Moment hierarchy for the mixed-spin (1, 1/2) Heisenberg model on the bilayer square-kagome lattice, J = (0.5, 1, −1, 0.5)

Spins 1 (A sites) and 1/2 (B sites) sit on the infinite bilayer square-kagome lattice. Its 2D cell has twelve sites (A1 to A4, B1 to B8), and B4(0,1) is B4 shifted by (0,1) cells. Each cell's 30 bonds form four symmetry classes:
class 1, J₁ = 0.5: A1–B1, A1–B2, A1–B4(0,1), A1–B5(0,1), A2–B3, A2–B6(0,1), A2–B7, A2–B8(0,1), A3–B1, A3–B2(−1,0), A3–B4, A3–B5(−1,0), A4–B3(−1,0), A4–B6, A4–B7, A4–B8(−1,0) (in a layer, making separate nets)
class 2, J₂ = 1: B1–B2, B1–B4, B2–B5, B3–B7, B3–B8, B4–B5, B6–B7, B6–B8 (in a layer, making squares)
class 3, J₃ = −1: A1–A2, A3–A4 (rungs, making dimers)
class 4, J₄ = 0.5: B1–B7, B2–B3, B4–B6, B5–B8 (rungs, making dimers)
H = Σ J Sᵢ·Sⱼ counts each bond once, with ħ = 1. Bound the ground-state energy per site, e.

Bounds and proved ranges are rounded outwards (lower ends down, upper ends up). Gaps and percentages come from the printed numbers.

Let c₁, c₂, c₃, c₄ be the means of ⟨S·S⟩ over each class. Then e = (2/3)c₁ + (2/3)c₂ − (1/6)c₃ + (1/6)c₄. Squares give a first bound. Their four-spin terms cancel by S×S = iS, and an unbonded pair is given its extreme S·S.
Let S be B1's spin, and L₁ the sum over A1, A3, L₂ the sum over B2, B4 and L₄ the spin of B7. For U = −3.12 S − 0.41 L₁ − 0.5 L₂ − 0.23 L₄ + iS×(0.82 L₁ + L₂ + 0.45 L₄) and V = 1.56 + S·(0.82 L₁ + L₂ + 0.45 L₄),
  0 ≤ U†·U + V² = 9.7344 + 8.8888 S·L₁ + 10.48 S·L₂ + 5.2377 S·L₄ + 0.6724 L₁² + 1.64 L₁·L₂ + 0.7421 L₁·L₄ + L₂² + 0.905 L₂·L₄ + 0.204775 L₄².
On average S·L₁ = 2c₁, S·L₂ = 2c₂, S·L₄ = c₄, L₁² ≤ 6, L₁·L₂ ≤ 1 + 2c₁, L₁·L₄ ≤ 1, L₂² ≤ 2, L₂·L₄ ≤ 0.5 and L₄² = 0.75, so 21.0576 c₁ + 20.96 c₂ + 5.2377 c₄ ≥ −3001117/160000.
Multiplying by 0.03166 gives e ≥ −0.59385 + R, with the remainder R = −0.00002 c₁ + 0.00308 c₂ − 0.16667 c₃ + 0.00085 c₄ (rounded away from zero). Since c₁ ≤ 1/2, c₂ ≥ −3/4, c₃ ≤ 1 and c₄ ≥ −3/4, R ≥ −0.16963. So e ≥ −0.7635.

Any state bounds e from above. These repeat a unit along the given cell vectors, perhaps with commuting or disjoint gates on top, so that interval arithmetic can evaluate them on the infinite lattice.
optimized unit | repeated by | e ≤
twelve unentangled spins | (1,0) (0,1) | −0.4416
twelve spins with 30 commuting gates exp(−iθSᶻSᶻ), one a bond, in local axes | (1,0) (0,1) | −0.5259
two 12-site clusters | (1,0) (0,2) | −0.5465
two 12-site clusters joined by eight 3-site gates | (1,0) (0,2) | −0.5520

The matrix ⟨P†Q⟩ over any list of operators is positive semidefinite in every state. A ground state averaged over symmetries keeps its energy, so entries can be equated under translations and 16 point operations, and many vanish or coincide by spin symmetries and time reversal. Optimizing over the remaining entries, or moments, is a semidefinite program, whose dual certificate is verified in interval arithmetic. Lists are centred on A1 and B1, with 1 included, and reach is the sum of an operator's sites' distances from the centre, in bonds. For example, with A1, B1, A2 as sites 0 to 2, the matrix's real part, summed over components, includes
P \ Q | S₀ | S₁ | S₂ | iS₀×S₁ | iS₀×S₂
S₀ | 2 | c₁ | c₃ | −c₁ | −c₃
S₁ | c₁ | 3/4 | ⟨S₁·S₂⟩ | c₁ | 0
S₂ | c₃ | ⟨S₁·S₂⟩ | 2 | 0 | c₃
iS₀×S₁ | −c₁ | c₁ | 0 | 1 − (1/2)c₁ | 2⟨S₁·S₂⟩ − Re⟨(S₀·S₁)(S₀·S₂)⟩
iS₀×S₂ | −c₃ | 0 | c₃ | 2⟨S₁·S₂⟩ − Re⟨(S₀·S₁)(S₀·S₂)⟩ | 4 − c₃ − ⟨(S₀·S₂)²⟩

rung | operators added (how many at each centre) | moments | e ≥ | relative gap to −0.5520 | uncertified c₁, c₂, c₃, c₄ | seconds
1 | Sᵢ to reach 1 (6+6) | 11 | −1.0917 | 98% | −0.40, −0.59, 2.00, −0.59 | <0.1
2 | Sᵢ to reach 3 (36+36) | 76 | −1.0917 | 98% | −0.40, −0.59, 2.00, −0.59 | <0.1
3 | Sᵢ·Sⱼ on bonds to reach 4 (31+29) | 188 | −0.8857 | 60% | −0.38, −0.37, 2.00, −0.35 | <0.1
4 | Sᵢ×Sⱼ on bonds to reach 4 (31+29) | 393 | −0.6247 | 13% | −0.32, −0.33, 0.96, −0.17 | 0.1
5 | rank-2 SᵢSⱼ on bonds to reach 4 (31+29) | 393 | −0.6247 | 13% | −0.32, −0.33, 0.96, −0.17 | 0.2
6 | products of spins two steps apart to reach 2 (60+57) | 912 | −0.6098 | 10% | −0.29, −0.34, 0.95, −0.18 | 0.6
7 | three-spin products to reach 2 (40+40) | 1119 | −0.5953 | 7.8% | −0.28, −0.33, 0.96, −0.19 | 0.9
8 | Sᵢ·Sⱼ on bonds to reach 8 (129+132); Sᵢ×Sⱼ on bonds to reach 6 (69+68); rank-2 SᵢSⱼ on bonds to reach 6 (69+68); products of spins two steps apart to reach 3 (96+99); three-spin products to reach 3 (104+104) | 4132 | −0.5852 | 6.0% | −0.25, −0.34, 0.96, −0.18 | 24
Rank 2 is the symmetric traceless part of the tensor product, and pairs two steps apart get all three products. Three-spin products live on connected triples, as Sᵢ(Sⱼ·Sₖ) and Sᵢ·(Sⱼ×Sₖ). The levels of a bond require −c₃ ≥ −1, but rungs 1, 2 and 3 have −2.00, −2.00 and −2.00. Rung 4 has −0.96.

Starting from rung 7's −0.5953, each group of operators is either dropped or extended by one shell, and the extensions' gains were used to choose rung 8:
operators | e ≥ if dropped | next reach (how many) | moments | e ≥ if extended
Sᵢ | −0.6081 | 4 (64+65) | 1742 | −0.5953
Sᵢ·Sⱼ on bonds | −0.5975 | 5 (59+56) | 1412 | −0.5938
Sᵢ×Sⱼ on bonds | −0.6238 | 5 (59+56) | 1703 | −0.5925
rank-2 SᵢSⱼ on bonds | −0.5953 | 5 (59+56) | 1996 | −0.5953
products of spins two steps apart | −0.6023 | 3 (96+99) | 1562 | −0.5932
three-spin products | −0.6098 | 3 (104+104) | 1702 | −0.5897
Dropping Sᵢ×Sⱼ on bonds costs most, 0.0285 or 66% of that rung's gap. Of the extensions that were run, that of three-spin products gains most, 0.0056 or 13% of that rung's gap. Adding Sᵢ·Sⱼ on bonds gained 0.206 at first, but only 0.0022 of that is lost by dropping them now.

Rung 8 raises the −0.7635 worked out above to −0.5852, with a separate certificate that isn't printed. So −0.5852 ≤ e ≤ −0.5520, which is 0.1104 to 0.1436 below the unentangled state's −0.4416. Diagonalizing 12 sites with periods (1,0) (0,1) gives an uncertified −0.5627. Minimizing and maximizing a mean under rung 7 and e ≤ −0.5520 bounds it too.
symmetry-averaged mean | rung 8, uncertified | best trial state | proved range
c₁ | −0.255 | −0.165 | −0.507 to −0.062
c₂ | −0.337 | −0.358 | −0.480 to −0.091
c₃ | 0.964 | 0.978 | not run
c₄ | −0.182 | −0.244 | −0.450 to 0.150
S·S on A1–B3 (2 steps) | −0.189 | not run | −0.396 to 0.040
S·S on A1–B4 (2 steps) | 0.024 | not run | −0.334 to 0.309
S·S on A1–B6 (3 steps) | 0.019 | not run | −0.390 to 0.360
S·S on A1–A4 (3 steps) | 0.484 | not run | not run
S·S on A1–B3(−1,0) (4 steps) | −0.078 | not run | not run

At other values of J₁, rung 7 and a state with commuting gates, its repeating unit and angles chosen afresh for each row, give these bounds, beside the rung's uncertified means:
J₁ | e ≥ | e ≤ | relative gap | c₁ | c₂ | c₃ | c₄ | S·S on A1–B3
−0.1 | −0.5194 | −0.4673 | 11% | 0.04 | −0.47 | 1.00 | −0.21 | 0.03
0.1 | −0.5197 | −0.4674 | 11% | −0.04 | −0.47 | 1.00 | −0.21 | −0.03
0.3 | −0.5419 | −0.4847 | 12% | −0.13 | −0.43 | 0.99 | −0.22 | −0.10
0.7 | −0.6915 | −0.6011 | 15% | −0.44 | −0.18 | 0.88 | −0.10 | −0.26
0.9 | −0.8262 | −0.7218 | 14% | −0.56 | −0.03 | 0.78 | 0.001 | −0.30
1.3 | −1.1641 | −1.0578 | 10% | −0.68 | 0.15 | 0.68 | 0.13 | −0.33